Frustrating spins 1/2 on a triangular bipyramid

All 5 sites have spin s = 1/2. H = Σ J Sᵢ·Sⱼ over 9 bonds:
J = 3 on 3–4, 3–5
J = 2 on 1–3, 2–3
J = x on 1–2, 1–4, 1–5, 2–4, 2–5
As x rises from 0, bound the first point x* at which the ground state's total spin changes.

Bounds are rounded outwards (lower ones down, upper ones up), and the intercepts and slopes of the states' lines are rounded up. Percentages come from the printed bounds.

Write H = A + xB. For x ≤ 0, Lieb–Mattis applies to the sublattices {1,2,4,5} and {3}, of spins 4×1/2 = 2 and 1/2, so S = 3/2. Let E be the lowest energy with S = 3/2, and F that of the other 2 sectors. Certified diagonalization (<0.1 s) gives, at x = 0:
S | multiplets | energy ≥ | slope ⟨B⟩ ≤
1/2 | 5 | −3.001 | −0.749
3/2 | 4 | −3.812 | 1.226
5/2 | 1 | 2.499 | 1.251

Split B into solvable pieces, with S(…) summing spins:
  0.5 S(1,2)·S(4,5) ≥ −0.5×1×(1 + 1) = −1
  0.25 S(1,2,4)² ≥ 0.25×(1/2)×(3/2) = 0.1875; likewise S(1,2,5)²
Pairs in several pieces get their full J: 2×0.5 = 1 on 1–2, 1–4 (and pairs equivalent by symmetry). Subtract the squares' s(s+1) terms, 1.5×0.75 = 1.125. So B ≥ −1 + 2×0.1875 − 1.125 = −1.75. By Weyl, F ≥ −3.001 − 1.75x while E's state at x = 0 gives E ≤ −3.811 + 1.226x, so x* ≥ 0.81/2.976 ≥ 0.272.

E and F are concave, so they lie above their chords and below their states' lines ⟨A⟩ + x⟨B⟩. The spin holds while one of E's lines is under F's chords, and has changed once one of F's lines is under E's chords. A coarse scan first finds the spin changed at x = 1, so start there.
x = 1: E ≥ −2.601 with line −3.787 + 1.188x, and F ≥ −3.751 (S = 1/2) with line −2.999 − 0.749x.
  −3.811 + 1.226x minus F's chord is −0.81 at 0 and 1.166 at 1, so x* ≥ 1×0.81/1.976 ≥ 0.4099.
  S = 1/2's line from x = 0, −2.999 − 0.749x, minus E's chord is 0.813 at 0 and −1.147 at 1, so x* ≤ 1×0.813/1.96 ≤ 0.4148.
x = 0.412: E ≥ −3.3086 with line −3.8095 + 1.216x, and F ≥ −3.3091 (S = 1/2) with line −2.9999 − 0.7499x.
  −3.8095 + 1.216x minus F's chord is −0.8085 at 0 and 0.000592 at 0.412, so x* ≥ 0.412×0.8085/0.809092 ≥ 0.4116.
  −2.9999 − 0.7499x minus E's chord is 0.8121 at 0 and −0.0002588 at 0.412, so x* ≤ 0.412×0.8121/0.8123588 ≤ 0.4119.

So 0.4116 ≤ x* ≤ 0.4119. The width is 0.073% of the lower end, and Weyl's bound reached 66% of that end. To first order in x, S = 1/2 would cross at (−3.001 + 3.812)/(1.226 + 0.749) ≈ 0.411. Classical spins start to cant near 0.500. Further diagonalization finds a ground state with S = 1/2 at x = 0.413, 1, 2, 3, 4, 6, 10 and 20.